Weighted cluster bounds for the extended Hubbard model on the plaquette ladder at n = 5/8

Spin-½ electrons move on an infinite one-dimensional lattice with sites A, B, C and D in each cell. Each cell's bonds, with the far end's cell offset in brackets, are of three types:
  α (in plaquettes): A–B, C–D, with t = 1, V = 0.5
  β (in plaquettes): A–C, B–D, with t = 1, V = 0.5
  γ (between plaquettes): B–A(1), D–C(1), with t = 0.5, V = 0.25
Each site has three bonds.

  H = Σ_bonds [−t T_ij + V n_i n_j] + Σ_sites U d_i,

with T_ij = Σ_σ (c†_iσ c_jσ + h.c.), n_i = n_i↑ + n_i↓ and d_i = n_i↑ n_i↓. Here U = 6. There are n = 5/8 electrons per site, or 5/2 per cell, and e is the ground-state energy per site. How well do clusters of 2 to 8 sites bound e from below?

Bounds are rounded outwards (lower ones down, upper ones up), and levels are rounded down unless marked “about”. Unless stated otherwise, gaps and percentages come from the printed numbers.

Single bonds. Sharing each site's terms equally among its bonds writes H − μ Σ n_i, with μ = 0.3, as a sum of two-site operators h.
  α, 2 per cell: h = −T_12 + 0.5 n_1 n_2 + 2(d_1 + d_2) − 0.1(n_1 + n_2). With N = 0 to 4 electrons the lowest levels are 0, −1.1, 1.05 − 0.25√73 ≥ −1.0861, 1.7 and 5.6.
  β, 2 per cell: the same h as α.
  γ, 2 per cell: h = −0.5 T_12 + 0.25 n_1 n_2 + 2(d_1 + d_2) − 0.1(n_1 + n_2). The levels are 0, −0.6, 0.925 − 0.125√113 ≥ −0.4038, 1.7 and 4.6.
A cell has ⟨Σ n_i⟩ = 2.5, so e ≥ [2 × (−1.1) + 2 × (−1.1) + 2 × (−0.6) + 0.3 × 2.5]/4 = −1.2125.

Upper bounds come from trial states. Uncorrelated sites, filled at random so as to minimize just the on-site terms, have energy 125/512. A Hartree–Fock state in a doubled cell (local spins up to 0.38, a net spin of 0.06 per site, densities that differ by up to 0.36 on equivalent sites) gives e ≤ −0.4441. Matrix-product states of bond dimension 16, 40 and 100 give e ≤ −0.5843, −0.5928 and −0.5956. A gap is the distance from a lower bound to −0.5956, relative to the energy 125/512 + 0.5956 ≈ 0.8397 gained over the uncorrelated sites.

Anderson's clusters. Averaging a ground state over the lattice's symmetries keeps its energy and gives equivalent terms equal means. All sites are equivalent. So if a cluster operator h has the same total coefficient, for each type of term, as one cell of H − μ Σ n_i, then 4e − 2.5μ = ⟨h⟩, which is at least the lowest level λ of h over all sectors of particle number and Sᶻ. Each bound has its own best μ, and a cluster's means refer to a mixture of the lowest states of h with the right density. Several clusters (I, II, …) may share h, and then their λ add. In equal sharing, each of them counts once for every symmetric copy that it has per cell. The table gives the lower bound on e when each total is shared equally, and when the shares are optimized. Sites are named by position, so B1 is site B of cell 1.
row | sites | shape | bonds | largest sector | equal weights | optimized | gap | seconds
(a) | A0 B0 C0; B0 D0 A1 | path; path | 1α 1β; 1β 1γ | 9 | −1.1262 | −1.0603 | 55% | 0.1
(b) | A0 B0 D0 A1 | star | 1α 1β 1γ | 36 | −0.9589 | −0.8864 | 35% | 0.1
(c) | A0 B0 C0 D0 A1 | 4-ring, one dangling site | 2α 2β 1γ | 100 | −0.7903 | −0.7251 | 15% | 0.4
(d) | A0 B0 C0 D0 A1 C1 | two 4-rings | 2α 3β 2γ | 400 | −0.7190 | −0.6635 | 8.1% | 0.7
(e) | A0 B0 C0 D0 A1 B1 C1 | two 4-rings, one dangling site | 3α 3β 2γ | 1225 | −0.7207 | −0.6597 | 7.6% | 3
(f) | A0 B0 C0 D0 A1 B1 C1 D1 | three 4-rings | 4α 4β 2γ | 4900 | −0.6471 | −0.6293 | 4.0% | 6
With equal weights (e) loses to some smaller cluster.

Number the sites as listed, from 1. Row (a) has bonds α 12, β 13 in I and β 12, γ 13 in II. Its optimized weights, at μ = −0.44, round to
  h on I = −2 T_12 − 1.33 T_13 + 9.92 d_1 + 4.26 d_2 + 1.82 d_3 + n_1 n_2 + 0.67 n_1 n_3 + 0.15 n_1 + 0.44 n_2 + 0.59 n_3.
  h on II = −0.67 T_12 − T_13 + 4.96 d_1 + 0.91 d_2 + 2.13 d_3 + 0.33 n_1 n_2 + 0.5 n_1 n_3 + 0.07 n_1 + 0.29 n_2 + 0.22 n_3.
With 0, 1, 2, … electrons the lowest levels are about 0.00, −2.091, −2.084, −0.14, 3.14, 10.92, 25.04 on I; 0.00, −1.051, −1.056, −0.09, 1.55, 5.43, 12.48 on II. The proved minima give e ≥ [−2.0906 − 1.0564 − 0.44 × 2.5]/4 ≥ −1.0618. A separate certificate, not shown, has less rounded coefficients, and its own minima over all particle numbers give −1.0603.

Row (c) has bonds α 12 34, β 13 24, γ 25. Its optimized weights, at μ = 1.46, round to
  h = −1.22 T_12 − 0.78 T_34 − 0.78 T_13 − 1.22 T_24 − T_25 + 4.45 d_1 + 10.82 d_2 + 3.68 d_3 + 4.45 d_4 + 0.6 d_5 + 0.94 n_1 n_2 + 0.06 n_3 n_4 + 0.06 n_1 n_3 + 0.94 n_2 n_4 + 0.5 n_2 n_5 − 1.42 n_1 − 2.27 n_2 − 0.48 n_3 − 1.42 n_4 − 0.25 n_5.
The levels are about 0.00, −3.93, −6.15, −6.550, −6.551, −6.35, −4.75, −1.47, 2.29, 8.58, 22.32. The proved minimum gives e ≥ [−6.5508 + 1.46 × 2.5]/4 = −0.7252. A separate certificate with less rounded coefficients gives −0.7251.

Row (d) has bonds α 12 34, β 13 24 56, γ 25 46. Its optimized weights, at μ = 1.19, round to
  h = −2(T_12 + T_34)/2 − 0.66 T_13 − 1.04 T_24 − 0.3 T_56 − (T_25 + T_46)/2 + 7.94(d_1 + d_3)/2 + 13.32(d_2 + d_4)/2 + 2.74(d_5 + d_6)/2 + (n_1 n_2 + n_3 n_4)/2 + 0.48 n_1 n_3 + 0.42 n_2 n_4 + 0.1 n_5 n_6 + 0.5(n_2 n_5 + n_4 n_6)/2 − 1.82(n_1 + n_3)/2 − 2.81(n_2 + n_4)/2 − 0.13(n_5 + n_6)/2.
The levels are about 0.00, −3.16, −5.31, −5.626, −5.630, −5.23, −4.54, −2.82, −0.73, 3.32, 8.07, 15.50, 24.48. The proved minimum gives e ≥ [−5.6300 + 1.19 × 2.5]/4 ≥ −0.6638. A separate certificate with less rounded coefficients gives −0.6635.

Row (f) has bonds α 12 34 56 78, β 13 24 57 68, γ 25 47. In its certificate, at μ = 1.27, h is the sum over rows of the coefficient times the average of the operators.
operators | equal share | mean at equal shares (uncertified) | optimized coefficient, rounded
T_ij on β bonds, total −2:
  T_13, T_68 | 1/2 | 0.85 | −0.75
  T_24, T_57 | 1/2 | 0.50 | −1.25
d_i, total 24:
  d_1, d_3, d_6, d_8 | 1/2 | 0.02 | 8.39
  d_2, d_4, d_5, d_7 | 1/2 | 0.02 | 15.61
n_i n_j on β bonds, total 1:
  n_1 n_3, n_6 n_8 | 1/2 | 0.29 | −0.06
  n_2 n_4, n_5 n_7 | 1/2 | 0.33 | 1.06
n_i, total −5.08:
  n_1, n_3, n_6, n_8 | 1/2 | 0.63 | −1.38
  n_2, n_4, n_5, n_7 | 1/2 | 0.62 | −3.7
The terms that leave no choice add −2(T_12 + T_34 + T_56 + T_78)/4 − (T_25 + T_47)/2 + (n_1 n_2 + n_3 n_4 + n_5 n_6 + n_7 n_8)/4 + 0.5(n_2 n_5 + n_4 n_7)/2.
The levels are about 0.00, −2.22, −3.95, −4.87, −5.654, −5.692, −5.649, −5.20, −4.62, −2.76, −0.86, 1.42, 3.79, 7.71, 11.97, 17.61, 23.84. The proved minimum gives e ≥ [−5.6919 + 1.27 × 2.5]/4 ≥ −0.6293. Equal weights let ⟨T_13⟩ exceed ⟨T_24⟩ by 0.35, and the optimum brings both to about 0.68.

Reweighting (f) gains 0.0178, or 35% of its gap at equal weights. By the unrounded bounds of separate runs, reweighting only T_ij gives 57% of that gain, only n_i n_j gives 2%, only n_i gives 1% and only d_i gives under 1%. Reweighting all but T_ij gives 63%, all but n_i n_j gives 91%, all but n_i gives 84% and all but d_i gives 61%.

The gap 0.0337 of (f) splits among the terms of H by the difference of their uncertified means:
term | coefficient per site | mean in the bound | in the best trial state | part of the gap
T_ij on α bonds | −0.5 | 0.961 | 0.868 | 0.047
T_ij on β bonds | −0.5 | 0.678 | 0.793 | −0.058
T_ij on γ bonds | −0.25 | 0.584 | 0.402 | 0.046
d_i | 6 | 0.024 | 0.023 | −0.006
n_i n_j on α bonds | 0.25 | 0.288 | 0.300 | 0.003
n_i n_j on β bonds | 0.25 | 0.311 | 0.307 | −0.001
n_i n_j on γ bonds | 0.125 | 0.337 | 0.358 | 0.003

Result: −0.6293 ≤ e ≤ −0.5956, a gap of 4.0%. The lower bound comes from row (f), as worked above. The best mean-field energy found, −0.4441, is too high by 0.1515 to 0.1852.